A particle in a wavy disc with the harmonics 4 and 5

A hard wall follows (1.5ρ cos t, ρ sin t), with ρ = 1 + 0.05 cos 4t + 0.1 cos 5t. Bound the lowest eigenvalue λ of the continuum −∇² inside.

Bounds, including those on the sums u and v, are rounded outwards (lower ones down, upper ones up). Percentages come from the printed bounds.

The area is 1.509375π, so Faber–Krahn gives λ ≥ 3.831. In polar coordinates, these two sums solve −∇²ψ = k²ψ exactly, for k = 2.02 and 2.15:

u = J₀(2.02r) + 0.05 J₁(2.02r) cos θ + 0.46 J₂(2.02r) cos 2θ − 0.52 J₃(2.02r) cos 3θ + 0.77 J₄(2.02r) cos 4θ + 5.7 J₅(2.02r) cos 5θ
v = J₀(2.15r) − 0.05 J₁(2.15r) cos θ + 0.4 J₂(2.15r) cos 2θ − 0.58 J₃(2.15r) cos 3θ + 0.37 J₄(2.15r) cos 4θ + 3.7 J₅(2.15r) cos 5θ

Along the part of the wall that symmetry doesn't repeat, with each term rounded to three decimals and left out if that gives zero:

t | r, θ | u on the wall | v on the wall
0° | 1.725, 0.0° | −0.378 + 0.007 + 0.212 − 0.200 + 0.156 + 0.451 = 0.248 | −0.400 − 0.003 + 0.171 − 0.238 + 0.088 + 0.371 = −0.011
15° | 1.547, 10.1° | −0.299 + 0.014 + 0.210 − 0.148 + 0.087 + 0.184 = 0.048 | −0.350 − 0.010 + 0.179 − 0.181 + 0.050 + 0.154 = −0.158
30° | 1.237, 21.1° | −0.047 + 0.023 + 0.152 − 0.051 + 0.006 − 0.029 = 0.054 | −0.124 − 0.021 + 0.138 − 0.065 + 0.003 − 0.025 = −0.094
45° | 1.121, 33.7° | 0.075 + 0.023 + 0.072 + 0.017 − 0.029 − 0.070 = 0.088 | −0.003 − 0.022 + 0.067 + 0.022 − 0.017 − 0.060 = −0.013
60° | 1.174, 49.1° | 0.017 + 0.017 − 0.028 + 0.084 − 0.046 − 0.036 = 0.008 | −0.061 − 0.016 − 0.026 + 0.108 − 0.027 − 0.031 = −0.053
75° | 1.168, 68.1° | 0.024 + 0.010 − 0.141 + 0.090 + 0.002 + 0.081 = 0.066 | −0.054 − 0.009 − 0.129 + 0.116 + 0.001 + 0.069 = −0.006
90° | 1.050, 90.0° | 0.155 − 0.174 + 0.032 = 0.013 | 0.079 − 0.162 + 0.019 = −0.064
105° | 0.966, 111.9° | 0.251 − 0.011 − 0.114 − 0.058 + 0.001 − 0.034 = 0.035 | 0.179 + 0.011 − 0.107 − 0.075 + 0.001 − 0.029 = −0.020
120° | 1.060, 130.9° | 0.144 − 0.018 − 0.025 − 0.067 − 0.032 + 0.023 = 0.025 | 0.067 + 0.018 − 0.023 − 0.086 − 0.019 + 0.020 = −0.023
135° | 1.301, 146.3° | −0.110 − 0.019 + 0.082 − 0.024 − 0.047 + 0.136 = 0.018 | −0.184 + 0.017 + 0.073 − 0.030 − 0.028 + 0.116 = −0.036
150° | 1.478, 158.9° | −0.255 − 0.016 + 0.166 + 0.072 + 0.010 + 0.063 = 0.040 | −0.314 + 0.013 + 0.144 + 0.089 + 0.006 + 0.053 = −0.009
165° | 1.471, 169.9° | −0.250 − 0.017 + 0.210 + 0.136 + 0.075 − 0.149 = 0.005 | −0.310 + 0.014 + 0.182 + 0.169 + 0.043 − 0.126 = −0.028
180° | 1.425, 180.0° | −0.216 − 0.019 + 0.222 + 0.149 + 0.090 − 0.206 = 0.020 | −0.281 + 0.016 + 0.195 + 0.186 + 0.052 − 0.174 = −0.006

A fine grid with a bound on the second derivative proves u ≥ 0.0044 and v ≤ −0.0057 on the whole wall. As v(0) = 1, a nodal domain of v lies inside, so λ ≤ 2.15² = 4.6225. If u were negative somewhere inside, that nodal domain would have the level 2.02², and so by Faber–Krahn an area of at least 1.417π. For r ≤ 0.35, |Jₘ(x)| ≤ (x/2)ᵐ/m! gives u ≥ J₀(0.707) − 0.052 > 0. The remaining area 1.386875π is too small. So u is positive, and by Barta λ ≥ 2.02² = 4.0804. Linear programs for the coefficients, which must leave a margin for the gaps in the grid, give:

highest order | lower | upper | gap/upper | time
0 | 1.94 | 6.20 | 69% | 0.2 s
1 | 2.22 | 5.63 | 61% | 0.3 s
2 | 3.38 | 5.28 | 36% | 0.3 s
4 | 3.60 | 4.99 | 28% | 0.6 s
7 | 4.12 | 4.56 | 9.6% | 0.8 s
11 | 4.24 | 4.43 | 4.3% | 1.1 s
17 | 4.27 | 4.40 | 3.0% | 1.7 s

The best lower bound, 4.27, beats Faber–Krahn by 11%.